Frustrating spins 3/2 on a pair of butterflies sharing a wing tip

All 7 sites have spin s = 3/2. H = Σ J Sᵢ·Sⱼ over 10 bonds:
J = 2 on 1–3, 5–7
J = 1 on 1–2, 1–4, 4–5, 5–6
J = x on 2–3, 2–4, 4–6, 6–7
As x rises from 0, bound the first point x* at which the ground state's total spin changes.

Bounds are rounded outwards (lower ones down, upper ones up), and the intercepts and slopes of the states' lines are rounded up. Percentages come from the printed bounds.

Write H = A + xB. For x ≤ 0, Lieb–Mattis applies to the sublattices {1,5} and {2,3,4,6,7}, of spins 2×3/2 = 3 and 5×3/2 = 15/2, so S = 9/2. Let E be the lowest energy with S = 9/2, and F that of the other 10 sectors. Certified diagonalization (0.2 s) gives, at x = 0:
S | multiplets | energy ≥ | slope ⟨B⟩ ≤
1/2 | 210 | −19.385 | 2.806
3/2 | 364 | −20.272 | 4.462
5/2 | 426 | −21.000 | 5.883
7/2 | 400 | −21.664 | 7.290
9/2 | 315 | −22.284 | 8.700
11/2 | 210 | −17.569 | 8.615
13/2 | 119 | −12.241 | 8.548
15/2 | 56 | −5.893 | 8.561
The 3 sectors left out have energy ≥ 1.128.

Split B into solvable pieces, with S(…) summing spins:
  S₂·S(3,4) ≥ −(3/2)×(3 + 1) = −6; likewise S₆·S(4,7)
So B ≥ −2×6 = −12. By Weyl, F ≥ −21.664 − 12x while E's state at x = 0 gives E ≤ −22.283 + 8.7x, so x* ≥ 0.619/20.7 ≥ 0.0299.

E and F are concave, so they lie above their chords and below their states' lines ⟨A⟩ + x⟨B⟩. The spin holds while one of E's lines is under F's chords, and has changed once one of F's lines is under E's chords. A coarse scan first finds the spin changed at x = 0.5, so start there.
x = 0.5: E ≥ −17.998 with line −22.161 + 8.329x, and F ≥ −19.693 (S = 3/2) with line −16.458 − 6.466x.
  −22.283 + 8.7x minus F's chord is −0.619 at 0 and 1.76 at 0.5, so x* ≥ 0.5×0.619/2.379 ≥ 0.13.
  −16.458 − 6.466x minus E's chord is 5.826 at 0 and −1.693 at 0.5, so x* ≤ 0.5×5.826/7.519 ≤ 0.39.
x = 0.3: E ≥ −19.691 with line −22.259 + 8.564x, and F ≥ −19.601 (S = 7/2) with line −21.511 + 6.371x.
  [0, 0.3] is safe: at worst, at 0.3, −19.689 < −19.601.
  −22.259 + 8.564x minus F's chord is −0.0888 at 0.3 and 1.716 at 0.5, so x* ≥ 0.3 + 0.2×0.0888/1.8048 ≥ 0.309.
  −21.511 + 6.371x minus E's chord is 0.0913 at 0.3 and −0.3275 at 0.5, so x* ≤ 0.3 + 0.2×0.0913/0.4188 ≤ 0.344.
x = 0.36: E ≥ −19.179 with line −22.243 + 8.514x, and F ≥ −19.29 (S = 5/2) with line −19.994 + 1.96x.
  −22.243 + 8.514x minus F's chord is −0.0878 at 0.3 and 0.11204 at 0.36, so x* ≥ 0.3 + 0.06×0.0878/0.19984 ≥ 0.326.
  −21.511 + 6.371x minus E's chord is 0.0913 at 0.3 and −0.03844 at 0.36, so x* ≤ 0.3 + 0.06×0.0913/0.12974 ≤ 0.343.
x = 0.33: E ≥ −19.4342 with line −22.2523 + 8.5401x, and F ≥ −19.4111 (S = 7/2) with line −21.4744 + 6.2527x.
  [0.3, 0.33] is safe: at worst, at 0.33, −19.434 < −19.412.
  −22.2523 + 8.5401x minus F's chord is −0.022967 at 0.33 and 0.112136 at 0.36, so x* ≥ 0.33 + 0.03×0.022967/0.135103 ≥ 0.3350.
  −21.4744 + 6.2527x minus E's chord is 0.023191 at 0.33 and −0.044428 at 0.36, so x* ≤ 0.33 + 0.03×0.023191/0.067619 ≤ 0.3403.
x = 0.343: E ≥ −19.3233 with line −22.2486 + 8.5292x, and F ≥ −19.3332 (S = 7/2) with line −20.3266 + 2.8968x.
  −22.2523 + 8.5401x minus F's chord is −0.022967 at 0.33 and 0.0101543 at 0.343, so x* ≥ 0.33 + 0.013×0.022967/0.0331213 ≥ 0.3390.
  −21.4744 + 6.2527x minus E's chord is 0.023191 at 0.33 and −0.0064239 at 0.343, so x* ≤ 0.33 + 0.013×0.023191/0.0296149 ≤ 0.3402.
x = 0.3396: E ≥ −19.3523 with line −22.2496 + 8.5321x, and F ≥ −19.3513 (S = 7/2) with line −21.4616 + 6.2145x.
  [0.33, 0.3396] is safe: at worst, at 0.3396, −19.3520 < −19.3513.
  −22.2496 + 8.5321x minus F's chord is −0.00079884 at 0.3396 and 0.0101103 at 0.343, so x* ≥ 0.3396 + 0.0034×0.00079884/0.01090914 ≥ 0.3398.
  −21.4616 + 6.2145x minus E's chord is 0.0011442 at 0.3396 and −0.0067265 at 0.343, so x* ≤ 0.3396 + 0.0034×0.0011442/0.0078707 ≤ 0.3401.

So 0.3398 ≤ x* ≤ 0.3401. The width is 0.088% of the lower end, and Weyl's bound reached 8.8% of that end. To first order in x, S = 7/2 would cross at (−21.664 + 22.284)/(8.7 − 7.29) ≈ 0.440. Classical spins start to cant near 0.360. Further diagonalization finds a ground state with S = 7/2 at x = 0.341; S = 3/2 at x = 0.5, 1, 1.5, 2, 3, 5 and 10.